The vorticity at which a superconducting ring nucleates in a non-uniform field

The linearized Ginzburg–Landau operator H = (−i∇ − A)² acts on the continuum ring 1/2 < r < 1, with ψ = 0 at r = 1/2 and ∂ψ/∂r = 0 at r = 1. The field is B = 10 − 8r², in the hole too, plus a line of 2/3 flux quanta at the centre, so A_φ = (2/3)/r + 5r − 2r³. Which angular factor e^(imφ) has the lowest level E, and what is E?

Bounds are rounded outwards (lower ones down, upper ones up). Gaps come from the printed numbers.

The enclosed flux is Φ = 2/3 + 5r² − 2r⁴ quanta, and sector m has the potential (m − Φ)²/r². Since 43/24 ≤ Φ ≤ 11/3, any m < 1 or m > 4 has a higher potential everywhere than the nearer of those two, and can't be lowest. Put r = 1/2 + ½x and call the radial function f(x). For f > 0 obeying the boundary conditions, a sector's lowest level lies within the range of Hf/f (Barta). When its numerator and denominator are expanded in x^j(1 − x)^(n − j), with n the larger degree, Hf/f is a weighted mean of the ratios of their coefficients. Numerical solutions suggest separating the sectors at 8.3.

m = 3: Hf = [−(576 + 1152x + 576x²)f″ − (576 + 576x)f′ + (841 − 2784x + 1608x² + 1848x³ − 834x⁴ − 576x⁵ + 72x⁶ + 72x⁷ + 9x⁸)f]/(144 + 288x + 144x²), with f′(1) = 0.
  f = x(8 − 4x + 2x² − 6x³ + 7x⁴ − 4x⁵ + x⁶), f′ = 8 − 8x + 6x² − 24x³ + 35x⁴ − 24x⁵ + 7x⁶,
  Hf/f = (9032 + 7772x + 31442x² − 59286x³ + 38815x⁴ + 452x⁵ − 14867x⁶ + 7860x⁷ − 8238x⁸ + 828x⁹ + 1560x¹⁰ − 414x¹¹ − 153x¹² + 36x¹³ + 9x¹⁴)/(1152 + 1728x + 288x² − 864x³ − 432x⁴ + 576x⁵ − 288x⁷ + 144x⁸).
The ratios are 9032/1152 ≈ 7.84, 134220/17856 ≈ 7.52, 954390/127584 ≈ 7.48, 4211882/556704 ≈ 7.57, 12725665/1656432 ≈ 7.68, 27684156/3553920 ≈ 7.79, 44643136/5669136 ≈ 7.87, 54235256/6830496 ≈ 7.94, 49941748/6247440 ≈ 7.99, 34718800/4317696 ≈ 8.04, 17922064/2220048 ≈ 8.07, 6633152/823680 ≈ 8.05, 1646976/208512 ≈ 7.90, 240384/32256 ≈ 7.45, 14848/2304 ≈ 6.44, all below 8.3.

m = 1: Hf = [−(576 + 1152x + 576x²)f″ − (576 + 576x)f′ + (361 + 1824x + 2760x² + 696x³ − 1122x⁴ − 576x⁵ + 72x⁶ + 72x⁷ + 9x⁸)f]/(144 + 288x + 144x²).
  f = x(2 − x), f′ = 2 − 2x,
  Hf/f = (3026 + 5591x + 3696x² − 1368x³ − 2940x⁴ − 30x⁵ + 720x⁶ + 72x⁷ − 54x⁸ − 9x⁹)/(288 + 432x − 144x³).
The ratios are 3026/288 ≈ 10.51, 32825/3024 ≈ 10.85, 157360/13824 ≈ 11.38, 435236/36144 ≈ 12.04, 760840/59616 ≈ 12.76, 866756/64368 ≈ 13.47, 640480/45504 ≈ 14.08, 295232/20304 ≈ 14.54, 77056/5184 ≈ 14.86, 8704/576 ≈ 15.11, all above 8.3.

m = 2: Hf = [−(576 + 1152x + 576x²)f″ − (576 + 576x)f′ + (25 − 480x + 2184x² + 1272x³ − 978x⁴ − 576x⁵ + 72x⁶ + 72x⁷ + 9x⁸)f]/(144 + 288x + 144x²).
  f = x(36 − 18x − 4x² + 3x³), f′ = 36 − 36x − 12x² + 12x³,
  Hf/f = (56196 + 37566x + 59516x² − 19173x³ − 68280x⁴ − 1668x⁵ + 20688x⁶ + 666x⁷ − 2988x⁸ − 234x⁹ + 180x¹⁰ + 27x¹¹)/(5184 + 7776x − 576x² − 3312x³ + 288x⁴ + 432x⁵).
The ratios are 56196/5184 ≈ 10.84, 655722/64800 ≈ 10.12, 3525956/362304 ≈ 9.73, 11479281/1196784 ≈ 9.59, 24973512/2596896 ≈ 9.62, 37834284/3889296 ≈ 9.73, 40431312/4105152 ≈ 9.85, 30279732/3055824 ≈ 9.91, 15489312/1573344 ≈ 9.84, 5129760/534096 ≈ 9.60, 984960/107712 ≈ 9.14, 82496/9792 ≈ 8.42, all above 8.3.

m = 4: Hf = [−(576 + 1152x + 576x²)f″ − (576 + 576x)f′ + (2809 − 5088x + 1032x² + 2424x³ − 690x⁴ − 576x⁵ + 72x⁶ + 72x⁷ + 9x⁸)f]/(144 + 288x + 144x²).
  f = x(18 − 9x + 14x² − 34x³ + 38x⁴ − 24x⁵ + 8x⁶ − x⁷), f′ = 18 − 18x + 42x² − 136x³ + 190x⁴ − 144x⁵ + 56x⁶ − 8x⁷,
  Hf/f = (22914 + 17919x + 141710x² − 389290x³ + 431594x⁴ − 155478x⁵ − 58468x⁶ + 76739x⁷ − 50946x⁸ + 11511x⁹ + 6294x¹⁰ − 3216x¹¹ − 234x¹² + 288x¹³ − 9x¹⁵)/(2592 + 3888x + 2016x² − 2160x³ − 2304x⁴ + 2592x⁵ − 288x⁶ − 1296x⁷ + 864x⁸ − 144x⁹).
The ratios are 22914/2592 ≈ 8.84, 361629/42768 ≈ 8.46, 2798546/328608 ≈ 8.52, 13509439/1557216 ≈ 8.68, 44613620/5082336 ≈ 8.78, 106175637/12086928 ≈ 8.78, 188361680/21621888 ≈ 8.71, 254711594/29613168 ≈ 8.60, 266033056/31302720 ≈ 8.50, 215604044/25537536 ≈ 8.44, 134899552/15948576 ≈ 8.46, 64036840/7487280 ≈ 8.55, 22272320/2557440 ≈ 8.71, 5327872/599904 ≈ 8.88, 776704/86400 ≈ 8.99, 51328/5760 ≈ 8.91, all above 8.3.

So the ground state has m = 3. Polynomials fitted to flatten Hf/f about the numerical energies, checked exactly, for it and for m = 4, which lies about 1.05 higher:
degree | E ≥ | E ≤ | m = 4 level ≥ | ≤ | E's gap/splitting | seconds
3 | 7.1 | 13.9 | 7 | 28 | 6.5 | 0.006
4 | 5.8 | 11.5 | 4 | 17 | 5.4 | 0.01
6 | 7.39 | 7.97 | 8.2 | 9.3 | 0.55 | 0.01
8 | 7.654 | 7.683 | 8.682 | 8.758 | 0.028 | 0.02
11 | 7.66829 | 7.66867 | 8.7183 | 8.7195 | 3.6e-4 | 0.03
15 | 7.66847555 | 7.66847635 | 8.7189012 | 8.7189044 | 7.6e-7 | 0.04

The candidate sectors' lowest levels are about 14.074 (m = 1), 9.437 (m = 2), 7.668 (m = 3) and 8.719 (m = 4).

The lowest sector as B is scaled, with the flux line fixed:
factor | m | lower | upper
0.3 | 1 | 7.6605 | 7.6606
0.55 | 2 | 7.4801 | 7.4802
0.85 | 3 | 7.6660 | 7.6661
1 | 3 | 7.6684 | 7.6685
1.1 | 3 | 7.8894 | 7.8895
So E is lower at factor 0.55 than at 0.3, although the field is stronger.